Particular solutions in a notched pentagon

The vertices are A(2, 0), B(4, 1), C(2, 2), D(1, 3) and E(0, 1), anticlockwise. Enclose the lowest eigenvalues of the continuum −∇² with hard walls.

Bounds are rounded outwards (lower ones down, upper ones up), and the relative error ε is rounded up.

In polar coordinates about a corner, with θ = 0 on the next side and continuous across the polygon, write [ν] = J_ν(2.05r) sin νθ. If ν is a multiple of 180°/angle, this vanishes on both adjacent sides. The sum u of the terms below solves −∇²u = 2.05²u exactly, and is fitted to be small on the walls. Every fit starts from an accurate finite-element estimate of the level.

corner | angle | terms | r, θ at (1.6, 1.2) | value there
A | 126.87° | 1.6[1.419] − 1.31[2.838] − 2.02[4.256] + 1.67[5.675] | 1.265, 81.9° | 1.069
B | 53.13° | −2.93[3.388] | 2.408, 21.8° | −1.155
C | 198.43° | 1.68[0.907] + 0.4[1.814] − 0.66[2.721] + 1.25[3.628] − 0.86[4.535] − 1.59[5.443] | 0.8944, 108.4° | 1.057
D | 71.57° | 2.08[2.515] − 0.93[5.030] | 1.897, 45.0° | 0.938
E | 90° | −2.42[2] + 1.27[4] | 1.612, 33.7° | −0.909

side | u at its midpoint, corner by corner | proved bound on its size along the side
AB | −0.8319 + 0.0615 + 0.7656 = −0.0048 | 0.013
BC | −0.5772 − 0.3176 + 0.8897 = −0.0051 | 0.0085
CD | 0.6089 + 0.1836 − 0.7887 = 0.0038 | 0.0039
DE | −0.6876 + 0.2736 + 0.4158 = 0.0018 | 0.0084
EA | −0.4380 + 0.2273 + 0.2151 = 0.0044 | 0.0079

On the disc of radius 0.85 about (1.6, 1.2), the angular mean of u is 1.000 J₀(2.05r), whose square integrates to 1.000²π×0.85²(J₀² + J₁²), with J₀ = 0.373 and J₁ = 0.580 at the rim. So ‖u‖ ≥ 1.03. Then ε = (wall maximum)√area/‖u‖ ≤ 0.013√5.5/1.03 ≤ 0.030, and Moler–Payne puts a level between 2.05²/(1 ± ε), in [4.08, 4.34]. It is λ₁, since finite elements prove λ₂ ≥ 7.79. Longer sums, with the wavenumber refitted, give:

terms | relative error ε | lower | upper | time
16 | 0.028 | 4.10 | 4.34 | 0.1 s
24 | 0.00082 | 4.2148 | 4.2218 | 0.2 s
32 | 2.0×10⁻⁵ | 4.21821 | 4.21839 | 0.2 s
40 | 1.5×10⁻⁶ | 4.218297 | 4.218311 | 0.3 s
48 | 9.8×10⁻⁸ | 4.21830343 | 4.21830427 | 0.3 s

With one corner left out and all 32 terms placed at the others, ε is 0.060 without C (ν = 0.907), 0.021 without A (ν = 1.419), 0.00048 without D (ν = 2.515), 0.00026 without E (ν = 2) and 6.7×10⁻⁵ without B (ν = 3.388).

Higher levels are enclosed in the same way, and numbered by finite-element bounds on their neighbours.

level | the one before ≤ | the next ≥ | ε, 48 terms | enclosure
2 | 4.22 | 12.2 | 1.8×10⁻⁷ | 7.8598529 to 7.8598558
3 | 7.86 | 13.6 | 9.1×10⁻⁷ | 12.431073 to 12.431097
4 | 12.5 | 16.4 | 1.1×10⁻⁶ | 13.906160 to 13.906192